Sum-rule bounds on the polarizability of HSiF

HSiF lies in the yz plane, with z pointing from Si to F and H on the +y side. It has Si–H = 1.55 Å, Si–F = 1.64 Å and ∠HSiF = 97°. Ĥ is the Coulomb Hamiltonian of 8 electrons (16 more are frozen) in 8 orbitals: 8a′² 2a″² 9a′² 10a′² of Hartree–Fock (RHF) in aug-cc-pVDZ, and the 4 virtual combinations spanning their coupled response to an electric field along y. Its rounded integrals define a finite-basis problem, not the continuum one. Energies are in Eh, with totals counted from E(RHF) = −388.964 Eh. The Fock levels are 8a′ −0.666 (90% on F), 2a″ −0.651 (95% on F), 9a′ −0.566 (42% on Si), 10a′ −0.354 (74% on Si), v₁ 0.139, v₂ 0.282, v₃ 0.452 and v₄ 0.644. Percentages are uncertified weights of orbitals on atoms and, below, of vectors in excitations i → a of the RHF determinant (only the largest are listed).

ψ is the lowest of 924 ¹A′ states (in Cs). An excited state n, at ω above it, has strength s = |⟨n|Y|ψ⟩|², where Y sums the electrons' coordinates. Bound α_yy = 2Σs/ω in atomic units, from the sums m_k = Σsωᵏ, which are expectation values in ψ, and a sharp floor under ω. Bounds are rounded outwards. Widths are taken from the printed bounds; other table entries, intermediate steps and diagnostics use unrounded values.

Y takes ψ into 923 excited ¹A′ states, as 64% 10a′ → v₁, 9.9% 8a′ → v₃ and 7.3% 2a″ → v₄. The lowest (97% 10a′ → v₁) has ω ≥ Δ = 0.287. Both ψ and Δ come from an untimed diagonalization, and are then verified. The sums are m₀ = 6.55357, m₁ = 2.93028, m₂ = 1.69369 and m₃ = 1.22143. Putting every ω at Δ gives Unsöld's α_yy ≤ 2m₀/Δ = 13.107/0.287 ≈ 45.7. The mean is a₁ = m₁/m₀ = 0.44713, so by convexity α_yy ≥ 13.107/0.44713 ≈ 29.3. With the variance b₁² = m₂/m₀ − a₁² ≈ 0.05852, the worst case is a 2×2 matrix with elements a₁, b₁ and a* that has one level at Δ. That needs a* = 0.287 + 0.05852/(0.44713 − 0.287) ≈ 0.652, so α_yy ≤ 13.107/(0.44713 − 0.05852/0.6524) ≈ 36.7. From m₃ the true element is a₂ ≈ 0.7632, and 13.107/(0.44713 − 0.05852/0.7632) ≈ 35.38 is a lower bound again. In general the sums through m_2k fix k Lanczos steps, and α_yy = 2m₀/(a₁ − b₁²/(a₂ − b₂²/…)). As the derivatives of 1/ω alternate in sign, this is too low when cut off after a_k (Gauss), and too high when closed by the a* that puts a pole at Δ (Radau):
k | a_k | b_k | a* | α_yy ≥ | ≤ | width/middle
1 | 0.4471 | 0.2419 | 0.6524 | 29.3 | 36.7 | 22%
2 | 0.7632 | 0.2544 | 0.8716 | 35.38 | 36.19 | 2.3%
3 | 1.515 | 1.005 | 1.855 | 35.82 | 36.10 | 0.78%
4 | 2.382 | 0.8730 | 1.735 | 36.009 | 36.077 | 0.19%
5 | 2.283 | 0.8139 | 1.495 | 36.056 | 36.072 | 0.044%
6 | 3.486 | 1.719 | 1.771 | 36.0621 | 36.0685 | 0.018%

The 6 steps take 10 ms. At k = 2, Gauss puts the rounded strengths 5.069 at 0.316 and 1.485 at 0.894, and Radau 4.308 at 0.287, 1.858 at 0.679 and 0.387 at 1.116. The uncertified spectrum's main lines are 4.21 at 0.288 (97% 10a′ → v₁), 0.737 at 0.578 (61% 10a′ → v₃) and 0.673 at 0.977 (95% 2a″ → v₄). Radau's pole at Δ gives 83% of its bound, and the real level 81% of α_yy. The upper side has 15% of the unrounded slack. The oscillator strengths sum to 2m₁ = 5.86, against 8 active electrons.

For comparison, coupled Hartree–Fock with all electrons and all of aug-cc-pVDZ gives α_yy = 35.4 (uncertified). At a frequency ν < 0.287, 2/ω becomes 1/(ω − ν) + 1/(ω + ν). At k = 6, the ν² coefficient of α_yy lies in [369.39, 370.35], and α_yy(ν) in:
ν | k = 1 | k = 2 | k = 6
0.086 | [30.4, 39.9] | [37.9, 39.3] | [39.051, 39.068]
0.17 | [34.2, 54.1] | [48.5, 52.8] | [52.19, 52.32]
0.26 | [44.2, 182.6] | [102, 175] | [163.2, 170.1]

Changing ∠HSiF from 97°, with new orbitals:
∠HSiF | Δ | m₀ | a₁ | b₁ | α_yy at k = 1 | at k = 6
90° | 0.286 | 6.521 | 0.4497 | 0.241 | [29.0, 36.4] | [35.6632, 35.6704]
120° | 0.276 | 6.445 | 0.4329 | 0.249 | [29.7, 37.9] | [37.3048, 37.3117]
140° | 0.228 | 6.094 | 0.4265 | 0.269 | [28.5, 40.1] | [37.801, 37.853]
160° | 0.097 | 5.221 | 0.4029 | 0.262 | [25.9, 55.2] | [39.59, 40.54]

So α_yy rises at each step from 90° to 160°.